A two-electron InSb quantum dot in a magnetic field

Two electrons move in a continuous plane with ħω₀ = 1 meV of parabolic confinement and a perpendicular field of 0.1 T. InSb is modelled by one band with m* = 0.014, dielectric constant 16.8 and |g*| = 51, taking 1 hartree = 27211.4 meV and μ_B = 0.057884 meV/T as exact. Is the ground state a singlet or a triplet?

Bounds on ε, on energies and on the fields at which levels change order are rounded outwards (lower ones down, upper ones up). Percentages come from the printed bounds.

In meV, ½ħω_c = 0.057884 × 0.1/0.014 = 0.41346, ħω = √(1² + 0.41346²) = 1.0821, and the effective hartree is 27211.4 × 0.014/16.8² = 1.3498. So the relative motion is p² + r²/4 + λ/r with λ = √(1.3498/1.0821) = 1.1169. If λ/r raises its lowest level of angular momentum m by ε, the energy is 1.0821(2 + m + ε) − 0.41346m, less 51 × 0.057884 × 0.1 = 0.2952 for the triplets of odd m. Only m ≥ 0 can win.

In the free state, Bazley gives ε ≥ min(λ/⟨r⟩, 2), and first order ε ≤ λ⟨r⟩/(2m + 1). The tangent 1/r ≥ 3/2a − r²/2a³ leaves an oscillator.
m | ⟨r⟩ | Bazley | a | tangent | first order
0 | √(π/2) | 0.891 | 1.7 | 0.9855 + 1(√0.5453 − 1), so 0.723 | 1.400
1 | (3/2)√(π/2) | 0.594 | 2.1 | 0.7978 + 2(√0.7588 − 1), so 0.539 | 0.700
2 | (15/8)√(π/2) | 0.475 | 2.5 | 0.6701 + 3(√0.8570 − 1), so 0.447 | 0.525

Now let f be that state times n powers of r. Rayleigh–Ritz gives upper bounds, and the inner projection λ/r ≥ λ|g⟩⟨g|r|g⟩⁻¹⟨g|, on the functions g = (free Hamiltonian − energy)f, gives lower ones.
m | at λ = 0 | simple bounds | n = 8
0 | 2.164 | [3.128, 3.680] | [3.34797, 3.34798]
1 | 2.538 | [3.180, 3.296] | [3.25466, 3.25467]
2 | 3.501 | [4.015, 4.070] | [4.05513, 4.05514]
The tangent at a = 2.9 puts m = 3 above 4.297 even with the Zeeman term, and rises by about 0.62 for each further m. So the ground state is the m = 1 triplet, with the m = 0 singlet 0.09330 to 0.09332 meV higher. Of the listed m, the simple bounds would leave m = 0 and 1 open.

The first five m have these energies at other fields, where a higher m may lie lower.
B (T) | ħω | λ | m = 0 | m = 1 | m = 2 | m = 3 | m = 4
0 | √(1 + 0²) = 1.000 | 1.162 | [3.129, 3.130] | [3.687, 3.688] | [4.531, 4.532] | [5.447, 5.448] | [6.393, 6.394]
0.025 | √(1 + 0.1034²) = 1.005 | 1.159 | [3.143, 3.144] | [3.528, 3.529] | [4.347, 4.348] | [5.091, 5.092] | [6.013, 6.014]
0.05 | √(1 + 0.2067²) = 1.021 | 1.150 | [3.185, 3.186] | [3.404, 3.405] | [4.208, 4.209] | [4.790, 4.791] | [5.697, 5.698]
0.15 | √(1 + 0.6202²) = 1.177 | 1.071 | [3.597, 3.598] | [3.216, 3.217] | [4.044, 4.045] | [4.066, 4.067] | [5.007, 5.008]
0.2 | √(1 + 0.8269²) = 1.298 | 1.020 | [3.913, 3.914] | [3.264, 3.265] | [4.144, 4.145] | [3.927, 3.928] | [4.927, 4.928]
0.3 | √(1 + 1.2404²) = 1.5933 | 0.9204 | [4.674, 4.675] | [3.531, 3.532] | [4.567, 4.568] | [3.926, 3.927] | [5.096, 5.097]

These selected pairs of levels provably change order:
m | n | between (T) | width/upper end | time
0 and 1 | 2 | 0.08446 and 0.08472 | 0.31% | 0.24 s
0 and 1 | 3 | 0.08460 and 0.08462 | 0.024% | 0.23 s
1 and 3 | 8 | 0.57433 and 0.57434 | 0.0017% | 0.31 s